Temple's bound for H₆⁵⁺ as a piece of the face-centred cubic lattice

Nuclei 1–6, each of charge 1, are fixed at (0,0,1), (0,1,0), (0,1,2), (1,0,0), (1,0,2) and (1,1,3), in units of 3/√2. An electron in ℝ³, at distances r₁, …, r₆ from them, has H = −½Δ − 1/r₁ − … − 1/r₆ in atomic units. We enclose its ground energy E from a trial function's mean ⟨H⟩ and variance σ².

Bounds are rounded outwards (lower ones down, upper ones up), and gaps come from the printed numbers. Each basis's ⟨H⟩ and Eckart's numerator are rounded up, and ρ and Eckart's denominator down.

The point group Cs makes the sites within {2,4} and {3,5} equivalent. The distances, which the sums use unrounded, are
site | to 1 | to 2 | to 3 | to 4 | to 5 | to 6 | others' charge/distance, summed | ⟨H⟩ in its 1s orbital
1 | 0 | 3 | 3 | 3 | 3 | 5.20 | 1.53 | −2.01
2 | 3 | 0 | 4.24 | 3 | 5.20 | 6.71 | 1.24 | −1.74
3 | 3 | 4.24 | 0 | 5.20 | 3 | 3 | 1.43 | −1.92
6 | 5.20 | 6.71 | 3 | 6.71 | 3 | 0 | 1.16 | −1.65

The ground state has no node, so the group leaves it unchanged, and all trial functions below are invariant too. If ρ is at most the next level of that symmetry, then ⟨(H−E)(H−ρ)⟩ ≥ 0, so E ≥ ⟨H⟩ − σ²/(ρ − ⟨H⟩) once ⟨H⟩ < ρ. Birman–Schwinger with N Sturmian shells on each of the 6 sites and a bounded tail certifies these floors under the first three such levels:
N | lowest | second | third | time
2 | −3.58 | −3.57 | −3.56 | 60 ms
4 | −2.32 | −2.21 | −2.10 | 70 ms
6 | −2.20 | −2.00 | −1.83 | 0.2 s
8 | −2.18 | −1.97 | −1.77 | 0.9 s
10 | −2.165 | −1.953 | −1.749 | 3.8 s
So take ρ = −1.96.

As a first trial function u, add up
2e^(−0.1r₁²) + 10e^(−0.8r₁²);
2e^(−0.8rᵢ²) for i = 2,4;
e^(−0.1rᵢ²) + 6e^(−0.8rᵢ²) for i = 3,5;
2e^(−0.8r₆²).
With T = −½Δ and V = T − H, normalized u has ⟨T⟩ = 0.3761, ⟨V⟩ = 2.4164, ‖Tu‖² = 0.588, 2⟨Tu,Vu⟩ = 2.650 and ⟨V²⟩ = 6.642. So ⟨H⟩ is in [−2.0403, −2.0402] and σ² = ‖Hu‖² − ⟨H⟩² ≈ 0.588 − 2.650 + 6.642 − 4.163, from unrounded integrals, is at most 0.417, which gives E ≥ −2.0403 − 0.417/0.0802 ≥ −7.24.

Now give each site Gaussians with exponents 0.02×2.5ʲ, j = 0–31 for s, 1–10 for p, 1–6 for d and 2–4 for f, and keep their combinations of that symmetry; the interval integrals take 28 s. Temple uses the Ritz vector, and Lehmann's bound is Temple's maximized over the basis, which grows in j or in angular momentum, whichever gives the smaller σ². The split is the percentage of σ² within 0.12 of a site, from 0.12 to 1.2, and beyond 1.2 (uncertified).
basis | size | ⟨H⟩ | σ² ≤ | split | Temple | Lehmann | its gap/(−E)
s, j≤3 | 16 | −2.068 | 0.315 | 31/51/18 | −4.99 | −4.86 | 129%
s, j≤6 | 28 | −2.116 | 0.242 | 70/17/13 | −3.67 | −3.47 | 63%
s, j≤10 | 44 | −2.118 | 0.0881 | 47/18/35 | −2.68 | −2.63 | 24%
sp, j≤10 | 144 | −2.157 | 0.0389 | 92/3/5 | −2.36 | −2.35 | 8.9%
sp, j≤15 | 164 | −2.1571 | 0.00660 | 57/11/32 | −2.191 | −2.189 | 1.5%
sp, j≤20 | 184 | −2.1571 | 0.00322 | 13/22/65 | −2.174 | −2.172 | 0.69%
spd, j≤20 | 280 | −2.15829 | 0.000676 | 58/17/25 | −2.1617 | −2.1613 | 0.14%
spd, j≤25 | 300 | −2.15829 | 0.000342 | 17/34/49 | −2.1601 | −2.1596 | 0.061%
spdf, j≤25 | 366 | −2.158332 | 9.03×10⁻⁵ | 49/23/28 | −2.15879 | −2.15868 | 0.016%
spdf, j≤31 | 390 | −2.158332 | 5.38×10⁻⁵ | 15/39/46 | −2.15861 | −2.15850 | 0.0078%
In the last row Temple's bound is 5.38×10⁻⁵/0.198 ≈ 0.00027 under ⟨H⟩, and beats the Sturmian floor −2.165.

Raising the top exponent from 191 to 18626 divides σ² by 5.9 and lifts Temple's bound by 0.17, while the unrounded ⟨H⟩ moves by 7×10⁻⁶. A missing cusp costs variance in proportion to (charge × ψ)² at the site. The best ψ has |ψ| = 0.38 at {1}, |ψ| = 0.096 at {2,4}, |ψ| = 0.25 at {3,5} and |ψ| = 0.063 at {6}, which, counting every site, predicts shares of 50%, 6%, 43% and 1% (rounded to total 100%); within 0.12 of the sites, the row sp, j≤10 has 50%, 6%, 43% and 1%.

Leaving out some of the 390 functions moves the two unrounded bounds as follows:
left out | ⟨H⟩ rises by | Lehmann falls by
j>10 | 7.0×10⁻⁶ | 0.17
exponents up to 0.05 | 2.6×10⁻⁷ | 6.5×10⁻⁶
p | 0.0020 | 0.033
d | 0.00062 | 0.0071
f | 3.8×10⁻⁵ | 0.00085
those on {1} | 0.026 | 0.041
those on {2,4} | 0.0038 | 0.0046
those on {3,5} | 0.025 | 0.024
those on {6} | 0.00083 | 0.0022

The second level's floor from N = 4, −2.21, is under E itself and can't serve as ρ. With ρ = −2 from N = 6, Temple's last gap would be 0.00034 in place of 0.00027. Lehmann's method with two levels under ρ = −1.75 gives E ≥ −2.15842. Its floor for the second level of this symmetry, with the second Ritz value, puts that level in [−1.94291, −1.94273], which is [0.21542, 0.21569] above E. By Eckart's inequality, at most (⟨H⟩ − E)/(ρ − E) ≤ 8.8×10⁻⁵/0.198 ≤ 0.00045 of the last Ritz vector's squared norm lies outside the true state. Altogether −2.15842 ≤ E ≤ −2.158332.